Bounds on ground-state correlations in the Hubbard model with exchange on the plaquette ladder at n = 1/2

Spin-½ electrons move on an infinite one-dimensional lattice with sites A, B, C and D in each cell. Each cell's bonds, with the far end's cell offset in brackets, are of three types:
  α (in plaquettes): A–B, C–D, with t = 1, J = 0.4
  β (in plaquettes): A–C, B–D, with t = 1, J = 0.4
  γ (between plaquettes): B–A(1), D–C(1), with t = 0.5, J = 0.1
Each site has three bonds.

  H = Σ_bonds [−t T_ij + J S_i·S_j] + Σ_sites U d_i,

with T_ij = Σ_σ (c†_iσ c_jσ + h.c.), n_i = n_i↑ + n_i↓, d_i = n_i↑ n_i↓ and S_i the spin at i. Here U = 8. There are n = 1/2 electrons per site, or 2 per cell, and e is the ground-state energy per site. What can be proved about ⟨d(A0)⟩ and ⟨T(A0,B0)⟩ and about other local means, in any ground state averaged over the translations and point symmetries of H? Sites are named by position, so B1 is site B of cell 1.

Bounds and proved ranges are rounded outwards (lower ends down, upper ends up), and a tiny safety margin can shift even round values. Percentages and ratios come from the printed numbers.

Averaging also over spin rotations changes none of the means bounded here. The state's expectation values (moments) have the given density, and obey four more kinds of constraint. Minimizing and maximizing a mean over all symmetric moments that do so is a semidefinite program, whose dual certifies the range.

Positivity: ⟨O†O⟩ ≥ 0 for every O on one bond, and for all linear combinations of the following. Operators are taken from windows: those of radius 0 to 5, counted in bonds, around the site A0 hold 1, 4, 8, 12, 16 and 20 sites. The largest supplies c_i; b_i. That of radius 1 supplies S_i; {n_i, n_i²}; c_i c_i; c†_i c_j; c_i c_j; ñ_i c_j; S_i c_j; c†_i c_j c_j; S_i S_j; S_i c_l. Here a pair i, j is a bond; l is two bonds from i; ñ_i = n_i − 1; b_iσ = (2n_i,−σ − 1)c_iσ. Adjoints and all spin components are included. Positivity is also imposed for all O on the sites A0 B0 C0, B0 D0 A1 and A0 B0 A1. These involve 788 moments and give e ≥ −0.8819.

Energy: a ground state lies below every trial state. Uncorrelated sites, filled at random so as to minimize just the on-site terms, have energy 0. A Hartree–Fock state (local spins up to 0.21, hardly any net spin) gives e ≤ −0.6737. Matrix-product states of bond dimension 16 and 40 give e ≤ −0.8677 and −0.8681. So the moments' energy is held below −0.8681.

Stationarity: ⟨[H, O]⟩ = 0 for every number-conserving O. A search among O of low degree gave seven independent equations with no new moments.

Stability: the state is a ground state of H − μN for some chemical potential μ, so ⟨O†[H − μN, O]⟩ ≥ 0. This is imposed for linear combinations of one-site operators from the window of radius 1. Since μ is unknown, they have to conserve N. For Hermitian O it is the sum rule ⟨[O, [H, O]]⟩ ≥ 0, and with X_ij = Σ_σ (c†_iσ c_jσ + h.c.) n_i,−σ:
  O = n(A1) gives ⟨T(A1,B1)⟩ + ⟨T(A1,C1)⟩ + 0.5⟨T(B0,A1)⟩ ≥ 0;
  O = d(A1) gives ⟨X(A1,B1)⟩ + ⟨X(A1,C1)⟩ + 0.5⟨X(B0,A1)⟩ ≥ 0;
  O = Sᶻ(A1) gives 0.25⟨T(A1,B1)⟩ − (4/15)⟨S(A1)·S(B1)⟩ + 0.25⟨T(A1,C1)⟩ − (4/15)⟨S(A1)·S(C1)⟩ + 0.125⟨T(B0,A1)⟩ − (1/15)⟨S(B0)·S(A1)⟩ ≥ 0.

The table has the proved ranges as constraints are added, and then as some are weakened again.
constraints | ⟨d(A0)⟩ | ⟨T(A0,B0)⟩ | seconds
single bonds and energy | 0.0000 to 0.0530 | 0.094 to 1.001 | 0.1
positivity and energy | 0.0029 to 0.0155 | 0.665 to 0.920 | 3
+ stationarity | 0.0061 to 0.0112 | 0.689 to 0.901 | 4
+ stability | 0.0061 to 0.0112 | 0.689 to 0.901 | 4
all four, with the mean-field ceiling −0.6737 | 0.0000 to 0.0324 | 0.133 to 0.983 | 3
no energy ceiling | 0.0000 to 0.2501 | −0.268 to 0.998 | 3
no energy ceiling and no stability | 0.0000 to 0.2501 | −0.995 to 0.998 | 3
For ⟨d(A0)⟩, stationarity narrows the range by 60%. With no ceiling it is 49 times as wide. For ⟨T(A0,B0)⟩, stationarity narrows the range by 17%. With no ceiling it is 6.0 times as wide, and there stability cuts 36% of the range.

With all constraints, and P_ij = c†_i↑ c†_i↓ c_j↓ c_j↑ + h.c., the proved ranges are these, beside uncertified values.
mean | bonds apart | proved range | best trial state | mean field
⟨d(A0)⟩ | 0 | 0.0061 to 0.0112 | 0.0092 | 0.0194
⟨T(A0,B0)⟩ | 1 | 0.689 to 0.901 | 0.840 | 0.506
⟨T(B0,A1)⟩ | 1 | 0.144 to 0.482 | 0.202 | 0.219
⟨T(A0,C0)⟩ | 1 | 0.726 to 0.917 | 0.860 | 1.000
⟨T(B0,C1)⟩ | 2 | 0.075 to 0.393 | 0.179 | 0.219
⟨T(B0,B1)⟩ | 2 | −0.071 to 0.150 | 0.006 | 0.000
⟨S(B0)·S(A1)⟩ | 1 | −0.100 to 0.038 | −0.006 | −0.048
⟨S(A0)·S(B0)⟩ | 1 | −0.132 to −0.045 | −0.094 | −0.067
⟨S(A0)·S(C0)⟩ | 1 | −0.149 to −0.062 | −0.112 | −0.029
⟨S(B0)·S(C0)⟩ | 2 | −0.183 to −0.075 | −0.138 | −0.067
⟨n(B0) n(A1)⟩ | 1 | 0.166 to 0.300 | 0.243 | 0.244
⟨n(A0) n(B0)⟩ | 1 | 0.099 to 0.208 | 0.148 | 0.218
⟨n(A0) n(C0)⟩ | 1 | 0.100 to 0.204 | 0.151 | 0.039
⟨n(B0) n(C1)⟩ | 2 | 0.128 to 0.373 | 0.247 | 0.244
⟨P(B0,A1)⟩ | 1 | −0.014 to 0.019 | 0.001 | 0.006
⟨P(A0,C0)⟩ | 1 | 0.009 to 0.022 | 0.018 | 0.039

The sign of the spin correlation is antiferromagnetic for ⟨S(A0)·S(B0)⟩, ⟨S(A0)·S(C0)⟩ and ⟨S(B0)·S(C0)⟩, and left open for ⟨S(B0)·S(A1)⟩. The ranges prove, for instance, ⟨T(A0,B0)⟩ > ⟨T(B0,A1)⟩ and ⟨T(A0,C0)⟩ > ⟨T(B0,A1)⟩. They exclude the mean-field value of 8 of these means. The energy itself is known to 1.6% of the 0.8681 gained over the uncorrelated sites: −0.8819 ≤ e ≤ −0.8681.